A one-dimensional cluster A₂BC with contact forces

The real line holds two bosons A of mass 1, one particle B of mass 5 and a fixed centre C. H = Σpᵢ²/2mᵢ + Σgᵢⱼδ(xᵢ − xⱼ) over six pairs (ħ = 1), where g(AA) = −1, g(AB) = −4, g(AC) = −3 and g(BC) = −3. Is A₂BC stable, and where is the bottom E of its spectrum?

Decimal bounds, including those on the margin of stability, are rounded outwards (lower ones down, upper ones up). Percentages come from the printed bounds.

A pair of reduced mass μ has the cusp exp(−κ|x|), with κ = −μg: κ(AA) = 1 × 1/2 = 1/2, κ(AB) = 4 × 5/6 = 10/3, κ(AC) = 3 × 1 = 3 and κ(BC) = 3 × 5 = 15. So A₂ is bound at −½ × 1/2 × 1 = −1/4, AB is bound at −½ × 10/3 × 4 = −20/3, AC is bound at −½ × 3 × 3 = −9/2 and BC is bound at −½ × 15 × 3 = −45/2.

Share each particle's kinetic energy equally among its attractive pairs (three for A, three for B), which then have reduced masses μ(AA) = 3/2, μ(AB) = 5/2, μ(AC) = 3 and μ(BC) = 15. That gives E ≥ −Σμg²/2 = −541/4 = −135.2500.

Barta: E is at least the least Hψ/ψ of any positive ψ. The product ψ of the six cusps cancels every δ, and decays in each gap at the rate a = Σκ of the pairs spanning it. With vᵢ = −∂ᵢ ln ψ/mᵢ, the six orderings up to reflection have
ordering | a | v | Hψ/ψ = −Σ½mv² | probability, rounded to sum to 1
AABC | 41/6, 38/3, 21 | −41/6, −35/6, −5/3, 0 | −1681/72 − 1225/72 − 125/18 = −1703/36 | 0.1970
AACB | 41/6, 38/3, 65/3 | −41/6, −35/6, 0, 13/3 | −1681/72 − 1225/72 − 845/18 = −3143/36 | 0.1909
ABAC | 41/6, 131/6, 21 | −41/6, −3, 5/6, 0 | −1681/72 − 45/2 − 25/72 = −1663/36 | 0.1143
ABCA | 41/6, 131/6, 41/6 | −41/6, −3, 0, 41/6 | −1681/72 − 45/2 − 1681/72 = −2491/36 | 0.3511
ACAB | 41/6, 131/6, 65/3 | −41/6, 0, 1/6, 13/3 | −1681/72 − 1/72 − 845/18 = −2531/36 | 0.1107
BAAC | 65/3, 131/6, 21 | −13/3, −1/6, 5/6, 0 | −845/18 − 1/72 − 25/72 = −1703/36 | 0.0360
The least value, in AACB, proves E ≥ −3143/36 ≥ −87.3056. The probabilities go as 1/Πa, and averaging with their unrounded values gives E ≤ −65.0470.

The v need not be a gradient. Squaring ∂ᵢ + mᵢvᵢ proves E ≥ −max Σ½mv² whenever the separation speeds of two neighbours, before and after their exchange, add up to at least −2g: 2 for AA, 8 for AB, 6 for AC and 6 for BC. The centre C keeps v = 0. The optimum rounds to this, with v reversed and negated in mirror images.
ordering | v | Σ½mv²
AABC | −7.65, −6.65, −2.44, 0 | 66.2565
AACB | −6.38, −5.38, 0, 3.56 | 66.5084
ABAC | −7.86, −3.77, 0.02, 0 | 66.42225
ABCA | −7.18, −3, 0, 6.02 | 66.3964
ACAB | −5.79, 0, 0.62, 4.44 | 66.23825
BAAC | −5.12, −1.21, −0.21, 0 | 66.2901
In ABCA, for instance, AB has 4.18 + 3.82 = 8 with BACA, BC has 3 + 3 = 6 with ACBA and CA has 6.02 − 0.02 = 6 with ABAC. Hence E ≥ −66.5084.

For an upper bound, let the rate in a gap depend freely on the two groups that it separates: a = 6.7 for A–ABC, 21.1 for B–A₂C, 23 for C–A₂B, 12.5 for A₂–BC and 22.4 for AB–AC.
ordering | probability, rounded to sum to 1 | v | Σ½mv² | contacts Σga
AABC | 0.1870 | −6.7, −5.8, −2.1, 0 | 50.29 | −6.7 − 50 − 69 = −125.7
AACB | 0.2038 | −6.7, −5.8, 0, 4.22 | 83.79 | −6.7 − 37.5 − 63.3 = −107.5
ABAC | 0.1043 | −6.7, −3.14, −0.6, 0 | 47.27 | −26.8 − 89.6 − 69 = −185.4
ABCA | 0.3581 | −6.7, −3.14, 0, 6.7 | 69.54 | −26.8 − 67.2 − 20.1 = −114.1
ACAB | 0.1137 | −6.7, 0, 1.3, 4.22 | 67.81 | −20.1 − 67.2 − 84.4 = −171.7
BAAC | 0.0331 | −4.22, −1.3, −0.6, 0 | 45.55 | −84.4 − 22.4 − 69 = −175.8
The unrounded entries give E ≤ −65.4258, and sums of 3, 8 and 24 such functions, with identical particles told apart and then symmetrized, give −65.5491, −65.8103 and −65.8853 (1.3 s).

Against E ≤ −65.8853, relative gaps are 105% for shared kinetic energy, 33% for Barta and 0.75% for the unrounded v, whose bound is −66.3810 (20 ms). Uncertified, the optimum's multipliers (and the trial state) give probability 0.375 (0.364) to ABCA, 0.236 (0.219) to AACB and 0.158 (0.173) to AABC, the trial state's three likeliest orderings, while ⟨δ⟩ is 3.41 (3.37) for AA, 5.62 (5.51) for AB, 5.73 (5.69) for AC and 16.69 (16.70) for BC.

The same bound on the fragments gives thresholds of at least −42.7294 for A + ABC, −91/4 for A₂ + BC, at least −15.2939 for C + A₂B, −67/6 for AB + AC and at least −10.6879 for B + A₂C. So A₂BC is stable, by at least 23.1559, or about 35% of |E|.